Building a superpotential for a spiked oscillator in two dimensions, one function at a time

In the continuum in two dimensions, H = −∇² + V(r) (ħ = 1, mass ½), with V(r) = r² + 0.1/r^(3/2). Bound the lowest level E with m = 0 and with |m| = 2 by factorizing H. Errors are relative to the kinetic energy.

Bounds are rounded outwards (lower ones down, upper ones up). Errors come from the printed numbers, unless stated otherwise; those marked "under" are worst cases, rounded up.

For m = 0 and any φ(r), let A = d/dr − 1/(2r) + φ. On reduced radial functions H = A†A + L, where L = V + φ′ + φ/r − φ², so E ≥ inf L (Barta), as A†A ≥ 0. If the solution of Au = 0 has a finite norm and energy, it gives the upper bound ⟨L⟩. Maximizing inf L is a convex problem. Of 33 candidate terms, each step adds the one that does best and can be rounded and proved in interval arithmetic, with near ties going to the shorter formula. A few of the others, picked by rank, are compared with it, using unrounded and uncertified optima. The tables give each step's bounds, L at a few radii, and the time to round and prove the lower bound. Errors are measured from the middle of the node count's interval.

1. Alone, r leaves an error of 24%. Using r/√(4 + r²) instead would make it 1.9 times as large, and using r/(4 + r²) instead would make it 2.6 times as large. With φ = 0.96r, L = 0.1/r^(3/2) + 1.92 + 0.0784r² ≥ 2.098, tightest at r ≈ 0.99. Here u = √r exp(−0.48r²).
2. Adding 1/(0.2 + r) removes 81% of the error. That gain would be 84% as large with 1/√r, 31% with r/√(0.04 + r²) and 12% with 1/r^(3/4). With φ = 0.99r − 0.124/(0.2 + r), L = 0.1/r^(3/2) + 1.98 + 0.0199r² − 0.124/(r(0.2 + r)) + 0.24552r/(0.2 + r) + 0.108624/(0.2 + r)² ≥ 2.276, tightest at r ≈ 1.1. Here u = √r (0.2 + r)^(0.124) exp(−0.495r²).
3. Adding 1/√r removes 38% of the error. That gain would be 91% as large with r e^(−2r), 54% with r/√(0.25 + r²) and 25% with √r. With φ = r − 0.09/(0.2 + r) − 0.047/√r, L = 0.0765/r^(3/2) − 0.002209/r + 2 + 0.094√r − 0.09/(r(0.2 + r)) − 0.00846/(√r (0.2 + r)) + 0.18r/(0.2 + r) + 0.0819/(0.2 + r)² ≥ 2.292, tightest at r ≈ 0.84.
4. Adding √(0.5 + r) removes 96% of the error. That gain would be 96% as large with √r. With φ = 0.9644r − 0.007/(0.2 + r) − 0.1975/√r + 0.0879√(0.5 + r), φ′ = 0.9644 + 0.175/(1 + 5r)² + 0.09875/r^(3/2) + 0.04395/√(0.5 + r) and L ≥ 2.31751, tightest at r ≈ 0.49 and 1.4.
5. Adding r/√(0.25 + r²) removes 70% of the error. That gain would be 50% as large with r/(0.04 + r²). With φ = 0.9702r − 0.0027/(0.2 + r) − 0.1999/√r + 0.0736√(0.5 + r) + 0.01152r/√(0.25 + r²), φ′ = 0.9702 + 0.0675/(1 + 5r)² + 0.09995/r^(3/2) + 0.0368/√(0.5 + r) + 0.02304/(1 + 4r²)^(3/2) and L ≥ 2.3182, tightest at r ≈ 0.18, 0.54 and 1.4.

A validated node count gives 2.318500123 < E < 2.318500124, with a kinetic energy near 0.913.
step | lower | error | upper | error | L(0.09) | L(0.46) | L(0.9) | L(1.4) | L(2) | time
1 | 2.098 | 24% | 2.354 | 3.9% | 5.624 | 2.257 | 2.101 | 2.134 | 2.269 | 8 ms
2 | 2.276 | 4.7% | 2.3208 | 0.25% | 2.301 | 2.317 | 2.279 | 2.281 | 2.312 | 30 ms
3 | 2.292 | 2.9% | 2.3198 | 0.14% | 2.321 | 2.302 | 2.292 | 2.301 | 2.316 | 40 ms
4 | 2.31751 | 0.11% | 2.31850076 | 0.000070% | 2.32669 | 2.31754 | 2.31800 | 2.31752 | 2.32097 | 0.1 s
5 | 2.3182 | 0.033% | 2.31850039 | 0.000029% | 2.31907 | 2.31823 | 2.31835 | 2.31821 | 2.32069 | 0.2 s

Refitting without one term multiplies the final unrounded error by 390 (r), 1.7 (1/(0.2 + r)), 87 (1/√r), 15 (√(0.5 + r)) and 3.3 (r/√(0.25 + r²)). At step 4 the dual optimum (uncertified), the lowest-energy distribution that these terms can't rule out, puts probabilities 0.0051, 0.5073 and 0.4876 at r ≈ 0.02890, 0.4865 and 1.435. Its ⟨r⟩ ≈ 0.947 and ⟨V⟩ ≈ 1.41 compare with the true 0.950 and 1.41.

For |m| = 2, L = V + φ′ + 5φ/r − φ².

1. Alone, r leaves an error of 0.45%. Using r/√(25 + r²) instead would make it 9.4 times as large, and using r/(25 + r²) instead would make it 18 times as large. With φ = 0.995r, L = 0.1/r^(3/2) + 5.97 + 0.009975r² ≥ 6.043, tightest at r ≈ 1.8. Here u = r^(5/2) exp(−0.4975r²).
2. Adding 1/(0.5 + r) removes 99% of the error. That gain would be 97% as large with r/(0.25 + r²). With φ = 0.99991r − 0.02759/(0.5 + r), L = 0.1/r^(3/2) + 5.99946 + 0.0001799919r² − 0.13795/(r(0.5 + r)) + 0.0551750338r/(0.5 + r) + 0.0268287919/(0.5 + r)² ≥ 6.056377, tightest at r ≈ 1.0 and 2.0. Here u = r^(5/2) (0.5 + r)^(0.02759) exp(−0.499955r²).

A validated node count gives 6.05645197 < E < 6.05645199, with a kinetic energy near 2.98.
step | lower | error | upper | error | L(0.6) | L(1.2) | L(1.6) | L(2.2) | L(3) | time
1 | 6.043 | 0.45% | 6.056513 | 0.0020% | 6.189 | 6.060 | 6.045 | 6.049 | 6.079 | 6 ms
2 | 6.056377 | 0.0025% | 6.056452004 | under 2×10⁻⁶% | 6.05794 | 6.056400 | 6.056397 | 6.056390 | 6.056670 | 40 ms

At step 2 the dual optimum (uncertified), the lowest-energy distribution that these terms can't rule out, puts probabilities 0.3124 and 0.6876 at r ≈ 0.9929 and 1.987. Its ⟨r⟩ ≈ 1.68 and ⟨V⟩ ≈ 3.08 compare with the true 1.67 and 3.08.

These factorizations alone put the excitation energy between 3.73787 and 3.73826.